Particular solutions in a convex pentagon

The vertices are A(0, 0), B(7, 2), C(10, 8), D(4, 6) and E(1, 4), anticlockwise. Enclose the lowest eigenvalues of the continuum −∇² with hard walls.

Bounds are rounded outwards (lower ones down, upper ones up), and the relative error ε is rounded up.

In polar coordinates about a corner, with θ = 0 on the next side and continuous across the polygon, write [ν] = J_ν(0.822r) sin νθ. If ν is a multiple of 180°/angle, this vanishes on both adjacent sides. The sum u of the terms below solves −∇²u = 0.822²u exactly, and is fitted to be small on the walls. Every fit starts from an accurate finite-element estimate of the level.

corner | angle | terms | r, θ at (5, 4) | value there
A | 60.02° | none | 6.403, 22.7° | 0
B | 132.51° | 1.82[1.358] − 0.24[2.717] + 0.3[4.075] + 1.79[5.434] | 2.828, 71.6° | 0.979
C | 45° | −3.13[4] | 6.403, 20.2° | −1.234
D | 164.74° | 1.54[1.093] − 0.39[2.185] + 0.35[3.278] − 0.91[4.370] + 0.23[5.463] | 2.236, 82.9° | 0.849
E | 137.73° | 0.24[1.307] − 1.17[2.614] − 1.14[3.921] − 0.04[5.228] | 4.000, 104.0° | 0.402

side | u at its midpoint, corner by corner | proved bound on its size along the side
AB | 0.1961 − 0.0675 − 0.1196 = 0.0090 | 0.019
BC | 0.4687 − 0.4819 = −0.0132 | 0.015
CD | 0.1645 − 0.1701 = −0.0056 | 0.020
DE | 0.185 − 0.178 = 0.007 | 0.023
EA | −0.489 + 0.706 − 0.221 = −0.004 | 0.027

On the disc of radius 2.2 about (5, 4), the angular mean of u is 0.996 J₀(0.822r), whose square integrates to 0.996²π×2.2²(J₀² + J₁²), with J₀ = 0.335 and J₁ = 0.582 at the rim. So ‖u‖ ≥ 2.60. Then ε = (wall maximum)√area/‖u‖ ≤ 0.027√37/2.60 ≤ 0.064, and Moler–Payne puts a level between 0.822²/(1 ± ε), in [0.635, 0.722]. It is λ₁, since finite elements prove λ₂ ≥ 1.17. Longer sums, with the wavenumber refitted, give:

terms | relative error ε | lower | upper | time
16 | 0.054 | 0.641 | 0.715 | 0.2 s
24 | 0.00068 | 0.67866 | 0.67960 | 0.3 s
32 | 8.0×10⁻⁵ | 0.67907 | 0.67919 | 0.4 s
40 | 7.7×10⁻⁶ | 0.679128 | 0.679140 | 0.5 s
48 | 2.1×10⁻⁷ | 0.67913375 | 0.67913405 | 0.5 s

With one corner left out and all 32 terms placed at the others, ε is 0.031 without D (ν = 1.093), 0.028 without B (ν = 1.358), 0.019 without E (ν = 1.307), 7.7×10⁻⁵ without C (ν = 4) and 4.9×10⁻⁵ without A (ν = 2.999).

Higher levels are enclosed in the same way, and numbered by finite-element bounds on their neighbours.

level | the one before ≤ | the next ≥ | ε, 48 terms | enclosure
2 | 0.680 | 1.80 | 1.1×10⁻⁶ | 1.1875929 to 1.1875956
3 | 1.19 | 2.17 | 3.5×10⁻⁶ | 1.826303 to 1.826317
4 | 1.83 | 2.56 | 3.3×10⁻⁶ | 2.209956 to 2.209972